Density-matrix conditions for pentalene in the Pariser–Parr–Pople model

The molecule is C₈H₆, with the SMILES C1=CC2=CC=CC2=C1. Its eight carbons, numbered in that order, have one π orbital each, and the nine bonds are 1–2–…–8, 1–8 and 3–7. The Hamiltonian is H = −Σ tᵢⱼhᵢⱼ + U Σ nᵢ↑nᵢ↓ + Σ Vᵢⱼ(nᵢ − 1)(nⱼ − 1), where hᵢⱼ = Σσ (c†ᵢσ cⱼσ + h.c.) hops along a bond. The hopping tᵢⱼ is 2.2 eV on 3–7, and 2.4 eV on the other bonds, with U = 11.26 eV. The geometry is idealized as flat, with bonds of 1.4 Å and regular rings. The last sum has each pair of atoms once. At r Å apart, Vᵢⱼ is Ohno's form U/√(1 + (Ur/14.4)²) rounded to 0.01 eV, which at the shortest distances gives 7.59 eV at 1.40 Å, 5.54 eV at 2.265 Å and 4.87 eV at 2.663 Å.

We bound E₀, the lowest energy of this finite lattice model with eight π electrons and any spin, by minimizing ⟨H⟩ under conditions that every two-electron density matrix obeys. The dual solutions are verified in interval arithmetic.

Bounds are rounded outwards (lower ones down, upper ones up). Gaps, gains and their percentages come from the printed numbers.

The Hückel levels are −5.535, −3.394, −2.468, −1.045, 0, 3.394, 4.380 and 4.668 eV, so eight free electrons close a shell below a gap of 1.045 eV. The best determinant found, which breaks spin symmetry with |n↑ − n↓| up to 0.11, gives E₀ ≤ −16.415 eV and a Lanczos vector of spin 0 over 4900 determinants gives E₀ ≤ −17.545 eV, a correlation energy of 1.130 eV.

Averaged over spin rotations and the four permutations of the atoms that preserve H, the one- and two-electron density matrices have 319 distinct entries, which fix ⟨H⟩ and are tied by ⟨Σnᵢ⟩ = 8 and ⟨c†c(Σnᵢ − 8)⟩ = 0. Condition D asks for ⟨A†A⟩ ≥ 0 for every combination A of products cc, which gives blocks of 36 singlet and 28 triplet pairs. Alone, it lets all 28 electron pairs take the ground state of two electrons with the one-body terms divided by 7, after the products of charges are expanded. That energy is at least −8.1778 eV for a singlet and −8.1693 eV for a triplet, so E₀ ≥ 159.23 + 28×(−8.1778) = −69.7484 eV. This puts 4.30 electrons in one orbital.

Q does the same for c†c†, and G for c†c less a constant, with 64 charge and 64 spin operators. T1 and T2 ask for ⟨A†A + AA†⟩ ≥ 0 with A made of ccc or of c†cc, in which three-electron terms cancel; T2 has 512 spin-½ and 224 spin-3/2 operators. Symmetry splits the blocks further.

conditions | largest block | seconds | E₀ ≥ | gap/correlation energy
DQ | 13 | 0.2 | −32.570 | 1330%
DG | 18 | 0.6 | −18.157 | 54%
DQG | 18 | 0.8 | −17.989 | 39%
DQG + T1 | 43 | 2.2 | −17.745 | 18%
DQG + T2 terms within a bond | 18 | 0.7 | −17.989 | 39%
DQG + T2 terms on any two atoms | 48 | 1.3 | −17.986 | 39%
DQG + T1 + T2 | 132 | 14 | −17.670 | 11%

The optima found violate the missing conditions by these lowest eigenvalues, for A with a unit vector of coefficients over distinct products of spin orbitals.

optimum | Q (singlet, triplet) | G (charge, spin) | T1 (spin ½, 3/2) | T2 (spin ½, 3/2)
D | −2.8, −2.8 | −11, −13 | −3.0, −3.0 | −13, −13
DQ | imposed | −2.8, −1.6 | −0.50, −0.50 | −2.8, −1.6
DG | −0.11, −0.022 | imposed | −0.11, −0.039 | −0.10, −0.049
DQG | imposed | imposed | −0.023, −0.018 | −0.024, −0.020
DQG + T1 | imposed | imposed | imposed | −0.0055, −0.0048

A most violated T2 operator at the DQG optimum has 0.05%, 44.98% and 54.97% of its weight on one, two and three atoms. Of the 0.319 eV that T1 and T2 gain together, T1 alone brings 76% and T2 within bonds 0%. Taking one block out of DQG lowers its unrounded bound (in eV) by 12.865 for G's charge block, 0.364 for G's spin block, 0.099 for Q's singlets, 0.077 for D's singlets, 0.031 for D's triplets and 0.011 for Q's triplets. Some of the uncertified optimal moments compare with the symmetry-averaged trial state's as follows.

moment | DQ | DQG | all five | trial state
⟨n₁⟩ | 1.000 | 1.102 | 1.122 | 1.161
⟨n₂⟩ | 1.000 | 0.892 | 0.872 | 0.836
⟨n₃⟩ | 1.000 | 1.114 | 1.133 | 1.168
⟨n₁↑n₁↓⟩ | 0.000 | 0.228 | 0.257 | 0.291
⟨n₂↑n₂↓⟩ | 0.002 | 0.115 | 0.122 | 0.116
⟨n₃↑n₃↓⟩ | 0.032 | 0.242 | 0.276 | 0.310
⟨h₁₂⟩ | 0.00006 | 1.198 | 1.220 | 1.250
⟨h₂₃⟩ | 0.028 | 1.011 | 1.006 | 0.986
⟨h₃₇⟩ | 0.738 | 0.903 | 0.957 | 1.062
⟨S₁·S₂⟩ | 0.000 | −0.237 | −0.221 | −0.210
⟨S₂·S₃⟩ | −0.005 | −0.176 | −0.148 | −0.120
⟨S₃·S₇⟩ | −0.424 | −0.136 | −0.132 | −0.150
natural occupation 3 | 1.000 | 1.865 | 1.864 | 1.928
natural occupation 4 | 1.000 | 1.694 | 1.764 | 1.863
natural occupation 5 | 1.000 | 0.383 | 0.320 | 0.169
natural occupation 6 | 1.000 | 0.066 | 0.058 | 0.047

As the electron number N varies, the first three rungs give these lower bounds.

N | best determinant | trial spin | E₀ ≤ | DQ | DG | DQG | last gap/correlation energy
6 | −13.393 | 0 | −14.678 | −21.070 | −14.984 | −14.937 | 20%
7 | −18.308 | 1/2 | −19.405 | −30.179 | −19.974 | −19.889 | 44%
8 | −16.415 | 0 | −17.545 | −32.570 | −18.157 | −17.989 | 39%
9 | −8.231 | 1/2 | −9.100 | −18.691 | −9.752 | −9.557 | 53%
10 | 6.541 | 0 | 5.679 | 1.817 | 5.282 | 5.530 | 17%